Metropolis dynamics of a binary source with two bits of memory

A doubly infinite stationary sequence of bits continues with a 1 after 00, 01, 10 and 11 with probabilities 1/3, 3/4, 1/4 and 1/3. Each site flips at the rate min(1, new probability/old probability). Bound the generator's gap Δ in equilibrium.

All bounds are rounded outwards (lower ones down, upper ones up), and the certificate's g − Σa is rounded down. The percentage width comes from the printed bounds, as does the percentage after “at least”, which is rounded down.

Minus the generator is H = Σhᵢ, where hᵢ flips site i (the dot), and is a projector times the sum g of its two rates:
context | 0 → 1 | 1 → 0 | g
00·00 | 27/128 | 1 | 155/128
00·01 10·00 | 9/64 | 1 | 73/64
00·10 01·00 | 1 | 1/3 | 4/3
00·11 11·00 | 1/2 | 1 | 3/2
01·01 10·10 | 1 | 1/2 | 3/2
01·10 | 1 | 3/32 | 35/32
01·11 11·10 | 1 | 9/16 | 25/16
10·01 | 3/32 | 1 | 35/32
10·11 11·01 | 1/3 | 1 | 4/3
11·11 | 8/27 | 1 | 35/27

Path coupling gives Δ ≥ κ if a one-site difference between two copies always heals faster, by κ, than it spreads. It spreads to a neighbour at the difference of that neighbour's two flip rates. The worst contexts, one for each net rate:
context | healing rate | spreading rates at offsets −2,−1,1,2 | net
0000·0000 | 155/128 | 9/128, 101/128, 101/128, 9/128 | −65/128
0110·0011 | 73/64 | 1/6, 1/2, 55/64, 1/6 | −53/96
1000·0011 | 155/128 | 3/64, 101/128, 55/64, 1/6 | −125/192
0000·0011 | 155/128 | 9/128, 101/128, 55/64, 1/6 | −259/384
1100·0011 | 155/128 | 1/6, 55/64, 55/64, 1/6 | −323/384
So it fails.

On 2 free sites (in parentheses) between fixed ones, the slowest blocks of H are
00(00,01,10,11)00: [[162,−81,−81,0], [−384,768,0,−384], [−384,0,768,−384], [0,−128,−128,256]]/384, characteristic polynomial x(x − 2)(192x² − 593x + 263), eigenvalues 0, 0.537, 2, 2.55
00(00,01,10,11)01 (and 1 more with this spectrum): [[135,−54,−81,0], [−384,768,0,−384], [−384,0,768,−384], [0,−128,−192,320]]/384, characteristic polynomial x(x − 2)(768x² − 2446x + 1135), eigenvalues 0, 0.564, 2, 2.62
10(00,01,10,11)01: [[18,−9,−9,0], [−64,128,0,−64], [−64,0,128,−64], [0,−32,−32,64]]/64, characteristic polynomial x(x − 2)(32x² − 105x + 50), eigenvalues 0, 0.578, 2, 2.70
10(00,01,10,11)11 (and 1 more with this spectrum): [[57,−48,−9,0], [−96,128,0,−32], [−96,0,192,−96], [0,−96,−54,150]]/96, characteristic polynomial x(1536x³ − 8432x² + 14273x − 7436), eigenvalues 0, 1.03, 1.71, 2.75

On 3 free sites, the slowest blocks of H are
00(000,001,010,011,100,101,110,111)01 (and 1 more with this spectrum): [[216,−54,−81,0,−81,0,0,0], [−384,822,0,−384,0,−54,0,0], [−384,0,1152,−384,0,0,−384,0], [0,−128,−192,512,0,0,0,−192], [−384,0,0,0,804,−36,−384,0], [0,−384,0,0,−384,1152,0,−384], [0,0,−128,0,−128,0,384,−128], [0,0,0,−384,0,−36,−384,804]]/384, eigenvalues 0, 0.556, 0.887, 2.13, 2.32, …
10(000,001,010,011,100,101,110,111)01: [[189,−54,−81,0,−54,0,0,0], [−384,804,0,−384,0,−36,0,0], [−384,0,1152,−384,0,0,−384,0], [0,−128,−192,448,0,0,0,−128], [−384,0,0,0,804,−36,−384,0], [0,−384,0,0,−384,1152,0,−384], [0,0,−192,0,−128,0,448,−128], [0,0,0,−384,0,−36,−384,804]]/384, eigenvalues 0, 0.553, 0.890, 2.12, 2.26, …

A short certificate, checked exactly, is M = 0.5{h₁,h₂} + 0.5{h₂,h₃} + {h₁,h₃} + ΣᵢΣ_P aᵢ(P) g(P) Pᵢ ≥ 0, where h = Σg(P) P, with one projector P for each context:
context | g | a₁, a₂, a₃ | g − Σa
00·00 | 155/128 | 0.15, 0.5, 0.15 | 0.4109375
00·01 | 73/64 | −0.15, 0.82, 0.06 | 0.410625
00·10 | 4/3 | 0.71, 0.18, 0.03 | 0.413
00·11 | 3/2 | 0.8, 0.34, −0.05 | 0.41
01·00 | 4/3 | 0.03, 0.18, 0.71 | 0.413
01·01 | 3/2 | 0.11, 0.27, 0.71 | 0.41
01·10 | 35/32 | 0.7, −0.7, 0.68 | 0.41375
01·11 | 25/16 | 0.55, −0.75, 1.35 | 0.4125
10·00 | 73/64 | 0.05, 0.8, −0.12 | 0.410625
10·01 | 35/32 | −0.03, 0.75, −0.04 | 0.41375
10·10 | 3/2 | 0.7, 0.27, 0.12 | 0.41
10·11 | 4/3 | 0.47, 0.16, 0.29 | 0.413
11·00 | 3/2 | −0.05, 0.35, 0.79 | 0.41
11·01 | 4/3 | 0.29, 0.16, 0.47 | 0.413
11·10 | 25/16 | 1.35, −0.75, 0.55 | 0.4125
11·11 | 35/27 | 0.53, −0.18, 0.53 | 0.416
The anticommutators have total weight 1 at each distance up to 2, as in H², and farther terms commute and have products ≥ 0. So the translates of M add up to at most H² − 0.41H, and Δ ≥ 0.41.

The transfer matrix on 00, 01, 10, 11 is [[8,4,0,0], [0,0,3,9], [9,3,0,0], [0,0,8,4]]/12. From (x − 1)(144x³ + 23x + 5) = 0 its top eigenvalue is 1, with left vector (18, 8, 8, 9) and right (1, 1, 1, 1). So P(000) = 12/43, P(001) = 6/43, P(010) = 2/43, P(011) = 6/43, P(100) = 6/43, P(101) = 2/43, P(110) = 6/43, P(111) = 3/43.

Upper bounds. A test function Σₓe^(ikx)uₓ gives Δ ≤ f/S, its Dirichlet form over its variance, per site. Below, [w] is 1 where the string w occurs and 0 elsewhere. For u = [0] at k = π/3, f sums probability × rate × |change|² over one direction of each move that contributes: 0(1→0)0 2/43 × 1 × 1; 0(1→0)11 2/43 × 1 × 1; 00(1→0)10 3/43 × 1/3 × 1; 10(1→0)10 1/43 × 1/2 × 1; 01(1→0)00 3/43 × 1/3 × 1; 01(1→0)01 1/43 × 1/2 × 1; 01(1→0)10 4/129 × 3/32 × 1; 01(1→0)11 2/129 × 9/16 × 1; 11(1→0)0 2/43 × 1 × 1; 11(1→0)10 2/129 × 9/16 × 1; 11(1→0)11 1/129 × 1 × 1. S is the Fourier sum of the covariances at all distances, and both come from unrounded values. The best few distinct bounds from each length of string, with k the best multiple of π/2 or π/3 for each u:
u | mean | covariance at distance 0, 1, … | k | S | f | Δ ≤
[0] | 26/43 | 442/1849, 98/1849, −74/1849 | π/3 | 0.364 | 245/1032 | 0.653
[00] | 18/43 | 450/1849, 192/1849, 20/1849 | π/3 | 0.3988 | 13/43 | 0.759
[11] | 9/43 | 306/1849, 48/1849, −38/1849 | π/2 | 0.211 | 113/516 | 1.04
[000] | 12/43 | 372/1849, 200/1849, 256/5547 | 0 | 0.4966 | 73/172 | 0.855
[001] | 6/43 | 222/1849, −36/1849, −36/1849 | π/3 | 0.139 | 55/344 | 1.16
[0000] | 8/43 | 280/1849, 496/5547, 800/16641, 0.0205 | 0 | 0.4615 | 223/516 | 0.937
Optimizing u on 3, 4, 5, 7, 9 sites (4, 8, 16, 64, 256 parameters, 0.7 s) gives Δ ≤ 0.6200, 0.6171, 0.6154, 0.6151, 0.6151 at k = 3π/8.

Lower bounds. Let εₘ be the least nonzero level of m consecutive terms with the worst fixed boundary. Terms more than 2 apart commute, so their products are ≥ 0, and ‖h‖ ≤ 25/16. Squaring the block and adding its translates, as Knabe did, then gives Δ ≥ (mεₘ − 2² × 25/16)/(m − 2), which no length below makes positive. More flexibly, a semidefinite program makes Σᵢⱼhᵢhⱼ/(m − |i − j|) − γΣhᵢ/m + Y⊗1 − 1⊗Y ≥ 0 on the block, where Y acts on the excited states of m − 1 terms, within each class of strings that they connect. Over all translates Y cancels and only distant products are missing, so H² ≥ γH and Δ ≥ γ.
m | largest matrix | εₘ ≥ | that boundary | unknowns in Y | γ | seconds
3 | 8 | 0.5527 | 10…01 | 96 | 0.555 | 0.08
4 | 16 | 0.5906 | 00…11 | 448 | 0.599 | 0.1
5 | 32 | 0.5937 | 00…00 | 1920 | 0.6123 | 2
6 | 64 | 0.5954 | 00…00 | – | not run | 0.05
7 | 128 | 0.5964 | 00…00 | – | not run | 0.1
8 | 256 | 0.5920 | 00…00 | – | not run | 0.6

What mattered at m = 5. Each version of that inequality is limited by a worst block state (uncertified), whose products at distance 0, 1, … add up to about the best γ, in units of its energy. With Y = 0 it has 17, 32, 2, 32, 17% of its energy on successive terms, whereas Y forces equal shares.
version | % of its energy in the leading contexts | products by distance | γ
Y = 0 | 00·00: 26, 00·11: 14, 11·00: 14, 00·10: 13, the rest: 33 | 1.345, −0.659, −0.369, 0.002, 0.0001 | 0.318
no products beyond distance 2 | 00·00: 20, 00·10: 12, 01·00: 12, 00·11: 9, the rest: 47 | 1.342, −0.432, −0.330 | 0.579
full | 00·00: 15, 00·11: 13, 11·00: 13, 00·10: 10, the rest: 49 | 1.363, −0.337, −0.422, 0.005, 0.003 | 0.6123

So 0.6123 ≤ Δ ≤ 0.6151, a width of 0.46% of the upper bound. The level ε₈ ≤ 0.5921, with 13, 25, 3, 9, 9, 3, 25, 13% of its energy on successive terms, lies at least 3.2% below Δ: the ends put it inside the bulk gap.